The low levels of Li₂H₂⁷⁺ as a rectangle

Nuclei 1,2 (charge 1) are at height z = 0.6, 0.5 from the z axis, at azimuths 0° and 180°; nuclei 3,4 (charge 3) are at height z = −0.6, 0.5 from the z axis, at azimuths 0° and 180°. They are held fixed. An electron in ℝ³, at distances r₁, …, r₄ from them, has H = −½Δ − 1/r₁ − 1/r₂ − 3/r₃ − 3/r₄ in atomic units. Which levels lie below −3.38, and in what order?

Bounds are rounded outwards (lower ones down, upper ones up). Gaps come from the printed bounds.

The point group C₂v makes the sites within {1,2} and {3,4} equivalent. Its 4 symmetry sectors are named here by a function that belongs to each, about the centroid, (s) being the invariant one. The second level of (s) is called 2(s). One s orbital on each of the 4 sites spans 2×(s) and 2×(x), and the 12 p orbitals span 4×(s), 4×(x), 2×(y) and 2×(xy).

The table gives the distances Rᵢⱼ and, from their unrounded values, the potential of the other charges Zⱼ and ⟨H⟩ (rounded up) in each nucleus's own 1s orbital.
site | to 1 | to 2 | to 3 | to 4 | Σ Zⱼ/Rᵢⱼ | 1s energy
1 | 0 | 1 | 1.2 | 1.56 | 5.42 | −4.93
3 | 1.2 | 1.56 | 0 | 1 | 4.47 | −8.94

By Birman–Schwinger, the levels below −(2.6)²/2 are as many as the eigenvalues above 2.6 of Σ ZᵢPᵢₙ/n, where Zᵢ is site i's charge and Pᵢₙ projects on its shell n of Sturmians (hydrogen orbitals with exponent 2.6) in the inner product of −½Δ + 3.38. Past shell N, replacing 1/n by 0 can only lower that count, and by 1/(N+1) only raise it. The larger count is finite once 8/(N+1) < 2.6, from N = 3 on. Interval arithmetic gives these numbers of levels in each sector, and of states in all:
N | (s) | (x) | (y) | others | states | time
2 | ≥2 | ≥1 | ≥0 | ≥0 | ≥3 | 20 ms
3 | 2–5 | 1–3 | 1 | 0–1 | 4–10 | 40 ms
4 | 3–5 | 2–3 | 1 | 0 | 6–9 | 30 ms
6 | 4 | 2 | 1 | 0 | 7 | 70 ms
So exactly 7 states, not counting spin, lie below −3.38.

Moving the exponent from 2.6 until a count changes encloses each level E.
level | N=4 (0.2 s) | N=8 (0.6 s) | N=13 (5.9 s) | functions | last gap/(−E)
1(s) | [−10.02, −9.23] | [−9.78, −9.64] | [−9.740, −9.702] | 910 | 0.4%
2(s) | [−5.76, −5.46] | [−5.678, −5.647] | [−5.6689, −5.6603] | 910 | 0.2%
3(s) | [−4.23, −3.75] | [−4.085, −4.045] | [−4.074, −4.062] | 910 | 0.3%
4(s) | [−3.85, −3.14] | [−3.668, −3.621] | [−3.6560, −3.6466] | 910 | 0.3%
1(x) | [−8.33, −6.88] | [−7.87, −7.64] | [−7.807, −7.741] | 910 | 0.9%
2(x) | [−4.16, −3.42] | [−3.958, −3.885] | [−3.937, −3.917] | 910 | 0.5%
1(y) | [−4.88, −4.66] | [−4.840, −4.827] | [−4.8369, −4.8350] | 728 | 0.04%
Of 14 pairs of levels in different sectors, these columns order 12, 14 and 14. N = 13 proves 1(s) < 1(x) < 2(s) < 1(y) < 3(s) < 2(x) < 4(s).

The first excitation, to 1(x), costs between 1.89 and 2.00.

With all lengths times 2, N = 13 gives 1(s) in [−6.92, −6.76], 1(x) in [−6.73, −6.54], 2(s) in [−3.808, −3.770], 1(y) in [−3.4053, −3.3997], 3(s) in [−3.477, −3.434], 2(x) in [−3.104, −3.080] and 4(s) in [−3.029, −3.015]. So on the way 1(y) crosses 3(s).